Casimir bounds for Cr₁₆ as a trivalent cage of 3 quadrilaterals, 6 pentagons and 1 hexagon

All 16 sites are Cr³⁺ (s = 3/2). H = Σ J Sᵢ·Sⱼ over 24 bonds (model values, cm⁻¹):
J = 20 on the path 1–2–…–16, 1–4, 1–7, 2–9, 3–15, 5–16, 6–12, 8–11, 10–14, 13–16
Bound E₀, the lowest of its 4.3×10⁹ energies, by splitting H into solvable pieces.

Bounds, including those in the coupled state's steps, are rounded outwards (lower ones down, upper ones up). Gaps, the slack and its shares come from the printed numbers.

If H is a sum of pieces, E₀ is at least the sum of their lowest eigenvalues. S(A) sums the spins on the sites A, so S(A)² = Σ s(s+1) + 2Σ Sᵢ·Sⱼ. Two such spins of sizes a and b, coupled to c (written a ⊗ b → c), have S(A)·S(B) = [c(c+1) − a(a+1) − b(b+1)]/2. Images are under the 6 symmetries generated by (1 4)(2 3)(5 7)(8 16)(9 15)(10 14)(11 13) and (1 8)(2 9)(3 10)(4 11)(5 12)(13 16)(14 15).

Minimizing each bond, E₀ ≥ −24×20×(3/2)×(3/2 + 1) = −1800. That would need S₁·S(2,4,7) = −3×3.75 = −11.25, below its minimum −8.25.

A star is a site with some of its neighbours. A linear program shares the couplings among stars:
  10 S₁·S(2,4,7) ≥ −10×(3/2)×(9/2 + 1) = −82.5 [6 images]
  10 S₂·S(1,3,9) ≥ −10×(3/2)×(9/2 + 1) = −82.5 [6 images]
  10 S₅·S(4,6,16) ≥ −10×(3/2)×(9/2 + 1) = −82.5; likewise S₇·S(1,6,8) and S₁₂·S(6,11,13)
  10 S₆·S(5,7,12) ≥ −10×(3/2)×(9/2 + 1) = −82.5
Pairs in several pieces get their full J: 2×10 = 20 on 1–2, 1–4, 1–7, 2–3, 2–9, 5–6 (and pairs equivalent by symmetry). So E₀ ≥ −6×82.5 − 6×82.5 − 3×82.5 − 82.5 = −1320. Bicliques such as S(1,3)·S(2,4) gain nothing.

Any state's mean energy bounds E₀ from above. A collinear state with 2, 4, 6, 8, 10, 13, 15 down frustrates 1–7, 5–16, 11–12 and gives −21×45 + 3×45 = −810. In a coupled state Sᵢ acts as gᵢS(A) (projection theorem), with g = 1 at first. Joining A to B adds the energy K times the product S(A)·S(B), where K = Σ J gᵢgⱼ over the bonds between them:
  Align S(1,3,9) to 9/2: g = 1/3.
  Align S(4,8,13) to 9/2: g = 1/3.
  Align S(5,7,12) to 9/2: g = 1/3.
  Align S(11,14) to 3: g = 1/2.
  S(1,3,9) with S₂, 9/2 ⊗ 3/2 → 3: product (12 − 24.75 − 3.75)/2 = −8.25, K = 3×20×(1/3) = 20, energy −165; g scales by (24.75 − 8.25)/12 = 11/8 and −3/8.
  S(5,7,12) with S₆, 9/2 ⊗ 3/2 → 3: product (12 − 24.75 − 3.75)/2 = −8.25, K = 3×20×(1/3) = 20, energy −165; g scales by (24.75 − 8.25)/12 = 11/8 and −3/8.
  S(1,2,3,9) with S(11,14), 3 ⊗ 3 → 6: product (42 − 12 − 12)/2 = 9, K = 0, energy 0; g scales by 1/2 and 1/2.
  S(4,8,13) with S(5,6,7,12), 9/2 ⊗ 3 → 9/2: product (24.75 − 24.75 − 12)/2 = −6, K = 3×20×(1/3)×(11/24) = 55/6, energy −55; g scales by (24.75 − 6)/24.75 = 25/33 and 8/33.
  S(1,2,3,9,11,14) with S₁₀, 6 ⊗ 3/2 → 9/2: product (24.75 − 42 − 3.75)/2 = −10.5, K = 20×(11/48) + 2×20×(1/4) = 175/12, energy −153.125; g scales by (42 − 10.5)/24.75 = 14/11 and −3/11.
  S(4…8,12,13) with S₁₅, 9/2 ⊗ 3/2 → 6: product (42 − 24.75 − 3.75)/2 = 6.75, K = 0, energy 0; g scales by (24.75 + 6.75)/42 = 3/4 and 1/4.
  S(1,2,3,9,10,11,14) with S₁₆, 9/2 ⊗ 3/2 → 6: product (42 − 24.75 − 3.75)/2 = 6.75, K = 0, energy 0; g scales by (24.75 + 6.75)/42 = 3/4 and 1/4.
  S(1,2,3,9,10,11,14,16) with S(4…8,12,13,15), 6 ⊗ 6 → 0: product (0 − 42 − 42)/2 = −42, K > 9.956, energy < −418.1.
So E₀ ≤ −2×165 − 55 − 153.125 − 418.1 < −956.2, with S = 0.

method | certified E₀ | relative gap to −1075.6
24 bonds | ≥ −1800.0 | 67%
+ 64 stars | ≥ −1320.0 | 23%
+ 3 bicliques | ≥ −1320.0 | 23%
+ mixtures of S(A)², S(B)², S(A)·S(B) on pairs, ≤ 6 connected sites, stars or bicliques (0.2 s) | ≥ −1215.3 | 13%
SDP, ⟨O†O⟩ ≥ 0 for O linear in the spins (24 moments, <0.1 s) | ≥ −1445.9 | 34%
SDP, O quadratic (1280 moments, 3 s) | ≥ −1108.7 | 3.1%
collinear | ≤ −810.0 | 25%
coupled | ≤ −956.2 | 11%
matrix-product state (80 multiplets kept, S = 0, 5 s) | ≤ −1075.6 | 0

Uncertified ⟨Sᵢ·Sⱼ⟩, averaged over images, in the matrix-product state (coupled state in brackets): −2.40 (−2.23) on 1–2, −2.41 (−1.88) on 1–4, −1.86 (−0.87) on 1–7, −2.68 (−2.55) on 2–3, −2.21 (−2.56) on 2–9, −2.11 (−2.75) on 5–6. The last split's slack, −1075.6 + 1320 = 244.4, divides among its pieces by how far their means in that state (from unrounded correlations) exceed their minima:
piece | mean | minimum | share with images
10 S₁·S(2,4,7) | −66.7 | −82.5 | 39%
10 S₅·S(4,6,16) | −58.3 | −82.5 | 30%
10 S₂·S(1,3,9) | −72.9 | −82.5 | 24%
10 S₆·S(5,7,12) | −63 | −82.5 | 8%
Rounding makes the shares total 101%.